Casimir bounds for Fe₈ as a sulfide-bridged trigonal prism with both ends capped

Sites 1, 5, 6, 7 are Fe³⁺ (s = 5/2); sites 2, 3, 4, 8 are Fe²⁺ (s = 2). H = Σ J Sᵢ·Sⱼ over 15 bonds (model values, cm⁻¹):
J = 300 on 5–6, 5–7, 6–7
J = 200 on 1–2, 1–3, 1–4, 5–8, 6–8, 7–8
J = 100 on 2–3, 2–4, 2–5, 3–4, 3–6, 4–7
Bound E₀, the lowest of its 810,000 energies, by splitting H into solvable pieces.

Bounds are rounded outwards (lower ones down, upper ones up). Gaps, the slack and its shares come from the printed numbers.

If H is a sum of pieces, E₀ is at least the sum of their lowest eigenvalues. S(A) sums the spins on the sites A, so S(A)² = Σ s(s+1) + 2Σ Sᵢ·Sⱼ. Two such spins of sizes a and b, coupled to c (written a ⊗ b → c), have S(A)·S(B) = [c(c+1) − a(a+1) − b(b+1)]/2. Images are under the 6 symmetries generated by (3 4)(6 7) and (2 3)(5 6).

Minimizing each bond, E₀ ≥ −6×200×2×(5/2 + 1) − 3×100×2×(2 + 1) − 3×100×2×(5/2 + 1) − 3×300×(5/2)×(5/2 + 1) = −20175. That would need S₅·S(2,6,7,8) = −2×7 − 2×8.75 = −31.5, below its minimum −25.

A star is a site with some of its neighbours. A linear program shares the couplings among stars:
  50 S₂·S(1,3,4,5) ≥ −50×2×(9 + 1) = −1000; likewise S₃·S(1,2,4,6) and S₄·S(1,2,3,7)
  50 S₅·S(2,6,7,8) ≥ −50×(5/2)×(9 + 1) = −1250; likewise S₆·S(3,5,7,8) and S₇·S(4,5,6,8)
  150 S₁·S(2,3,4) ≥ −150×(5/2)×(6 + 1) = −2625
  100 S₅·S(6,7,8) ≥ −100×(5/2)×(7 + 1) = −2000; likewise S₆·S(5,7,8) and S₇·S(5,6,8)
  50 S₈·S(5,6,7) ≥ −50×2×(15/2 + 1) = −850
Pairs in several pieces get their full J: 150 + 50 = 200 on 1–2; 2×50 = 100 on 2–3, 2–5; 2×100 + 2×50 = 300 on 5–6; 100 + 2×50 = 200 on 5–8 (and pairs equivalent by symmetry). So E₀ ≥ −3×1000 − 3×1250 − 2625 − 3×2000 − 850 = −16225. No weights do better: ⟨Sᵢ·Sⱼ⟩ = −35/6 on 1–2, 1–3, 1–4; −55/12 on 2–3, 2–4, 3–4; −5 on 2–5, 3–6, 4–7; −43/6 on 5–6, 5–7, 6–7; −17/3 on 5–8, 6–8, 7–8 obeys all such inequalities at this energy. But it makes S(5,6,7,8)² = 32.25 + 2×(−3×43/6 − 3×17/3) = −44.75, below its minimum 0.75.

Adding triangles and tetrahedra:
  50 S(1,2,3,4)² ≥ 50×(1/2)×(3/2) = 37.5
  100 S(5,6,7,8)² ≥ 100×(1/2)×(3/2) = 75
  100 S₂·S(1,5) ≥ −100×2×(5 + 1) = −1200; likewise S₃·S(1,6) and S₄·S(1,7)
  50 S(5,6,7)² ≥ 50×(1/2)×(3/2) = 37.5
Pairs in several pieces get their full J: 2×100 = 200 on 1–2; 200 + 100 = 300 on 5–6 (and pairs equivalent by symmetry). Subtract the squares' s(s+1) terms, 500×8.75 + 250×6 = 5875. So E₀ ≥ 37.5 + 75 − 3×1200 + 37.5 − 5875 = −9325. Bicliques such as S(1,2)·S(3,4) gain nothing.

S(A)², S(B)² and S(A)·S(B) commute, so mixed pieces are solvable too, bonded or not:
  40 S(5,6,7)·S(1,2,3,4,8) + 61.5 S(5,6,7)² + 5.5 S(1,2,3,4,8)² is least at 1/2 ⊗ 3/2 → 1: 40×(−1.25) + 61.5×0.75 + 5.5×3.75 = 16.75
  5 S(5,6,7)·S(2,3,4,8) + 9 S(5,6,7)² + 0.5 S(2,3,4,8)² is least at 3/2 ⊗ 7 → 11/2: 5×(−12) + 9×3.75 + 0.5×56 = 1.75
  55 S₅·S(2,6,7,8) + 14 S(2,6,7,8)² is least at 5/2 ⊗ 4 → 3/2: 55×(−12.5) + 14×20 = −407.5 [3 images]
  −4 S(5,8)·S(1,3,4) + S(5,8)² + 2.5 S(1,3,4)² is least at 9/2 ⊗ 7/2 → 8: −4×15.75 + 24.75 + 2.5×15.75 = 1.125 [3 images]
  107 S₁·S(2,3,4) + 23.5 S(2,3,4)² is least at 5/2 ⊗ 5 → 5/2: 107×(−15) + 23.5×30 = −900
  −32 S₂·S(6,7,8) + 10.5 S(6,7,8)² is least at 2 ⊗ 3 → 5: −32×6 + 10.5×12 = −66 [3 images]
  −36 S₅·S(1,3,4) + 18 S(1,3,4)² is least at 5/2 ⊗ 5/2 → 5: −36×6.25 + 18×8.75 = −67.5 [3 images]
  S₁·S₈ ≥ −2×(5/2 + 1) = −7
  −S₂·S₆ ≥ −2×(5/2) = −5; likewise S₂·S₇, S₃·S₅, S₃·S₇, S₄·S₅ and S₄·S₆
Pairs in several pieces get their full J: 107 + 2×36 + 11 + 2×5 = 200 on 1–2; 40 − 4 − 36 = 0 on 1–5; 11 + 1 − 3×4 = 0 on 1–8; 47 + 36 + 11 + 5 + 1 = 100 on 2–3; 55 + 40 + 5 = 100 on 2–5; 40 + 28 + 5 − 1 − 4 − 32 − 36 = 0 on 2–6; 28 + 11 + 1 − 2×4 − 32 = 0 on 2–8; 123 + 2×55 + 28 + 21 + 18 = 300 on 5–6; 55 + 40 + 2×28 + 2×21 + 5 + 2 = 200 on 5–8 (and pairs equivalent by symmetry). Subtract the squares' s(s+1) terms, 428.5×8.75 + 336×6 = 5765.375. So E₀ ≥ 16.75 + 1.75 − 3×407.5 + 3×1.125 − 900 − 3×66 − 3×67.5 − 7 − 6×5 − 5765.375 = −8303.5.

Any state's mean energy bounds E₀ from above. A collinear state with 3, 4, 5, 8 down frustrates 1–2, 3–4, 5–8, 6–7 and gives −2×1875 − 4×1000 − 3×500 − 2×400 + 400 + 2×1000 + 1875 = −5775. In a coupled state Sᵢ acts as gᵢS(A) (projection theorem), with g = 1 at first. Joining A to B adds the energy K times the product S(A)·S(B), where K = Σ J gᵢgⱼ over the bonds between them:
  Align S(3,7) to 9/2: g = 4/9 for s = 2 and 5/9 for s = 5/2.
  Align S(4,6) to 9/2: g = 4/9 for s = 2 and 5/9 for s = 5/2.
  S(3,7) with S(4,6), 9/2 ⊗ 9/2 → 2: product (6 − 24.75 − 24.75)/2 = −21.75, K = 100×(4/9)×(4/9) + 2×100×(4/9)×(5/9) + 300×(5/9)×(5/9) = 13100/81, energy −94975/27; g scales by 1/2 and 1/2.
  S₂ with S(3,4,6,7), 2 ⊗ 2 → 4: product (20 − 6 − 6)/2 = 4, K = 2×100×(2/9) = 400/9, energy 1600/9; g scales by 1/2 and 1/2.
  S₁ with S(2,3,4,6,7), 5/2 ⊗ 4 → 3/2: product (3.75 − 8.75 − 20)/2 = −12.5, K = 200×(1/2) + 2×200×(1/9) = 1300/9, energy −16250/9; g scales by (8.75 − 12.5)/3.75 = −1 and 2.
  S(1,2,3,4,6,7) with S₈, 3/2 ⊗ 2 → 7/2: product (15.75 − 3.75 − 6)/2 = 3, K = 2×200×(5/18) = 1000/9, energy 1000/3; g scales by (3.75 + 3)/15.75 = 3/7 and 4/7.
  S(1,2,3,4,6,7,8) with S₅, 7/2 ⊗ 5/2 → 1: product (2 − 15.75 − 8.75)/2 = −11.25, K = 100×(3/7) + 2×300×(5/42) + 200×(4/7) = 1600/7, energy −18000/7.
So E₀ ≤ −94975/27 + 1600/9 − 16250/9 + 1000/3 − 18000/7 < −7383.4, with S = 1.

method | certified E₀ | relative gap to −7773.1
15 bonds | ≥ −20175.0 | 160%
+ 74 stars | ≥ −16225.0 | 109%
+ 10 triangles and tetrahedra | ≥ −9325.0 | 20%
+ 9 bicliques | ≥ −9325.0 | 20%
22 pieces as above | ≥ −8303.5 | 6.8%
best mixed pieces found (0.4 s) | ≥ −8240.3 | 6.0%
SDP, ⟨O†O⟩ ≥ 0 for O linear in the spins (9 moments, <0.1 s) | ≥ −8842.1 | 14%
SDP, O quadratic (100 moments, 0.2 s) | ≥ −7938.3 | 2.1%
collinear | ≤ −5775.0 | 26%
coupled | ≤ −7383.4 | 5.0%
matrix-product state (80 multiplets kept, S = 1, 5 s) | ≤ −7773.1 | 0

Uncertified ⟨Sᵢ·Sⱼ⟩, averaged over images, in the matrix-product state (coupled state in brackets): −3.56 (−3.01) on 1–2, −0.40 (−0.84) on 2–3, −5.15 (−5.19) on 2–5, −3.32 (−3.13) on 5–6, −1.64 (−1.59) on 5–8. The last split's slack, −7773.1 + 8303.5 = 530.4, divides among its pieces by how far their means in that state (from unrounded correlations) exceed their minima:
piece | mean | minimum | share with images
107 S₁·S(2,3,4) + 23.5 S(2,3,4)² | −776 | −900 | 23%
40 S(5,6,7)·S(1,2,3,4,8) + 61.5 S(5,6,7)² + 5.5 S(1,2,3,4,8)² | 127 | 16.75 | 21%
55 S₅·S(2,6,7,8) + 14 S(2,6,7,8)² | −380 | −407.5 | 16%
−32 S₂·S(6,7,8) + 10.5 S(6,7,8)² | −41.4 | −66 | 14%
−36 S₅·S(1,3,4) + 18 S(1,3,4)² | −43 | −67.5 | 14%
−4 S(5,8)·S(1,3,4) + S(5,8)² + 2.5 S(1,3,4)² | 11.4 | 1.125 | 6%
−S₂·S₆ | −1.3 | −5 | 4%
5 S(5,6,7)·S(2,3,4,8) + 9 S(5,6,7)² + 0.5 S(2,3,4,8)² | 11.7 | 1.75 | 2%
S₁·S₈ | −4.5 | −7 | <0.5%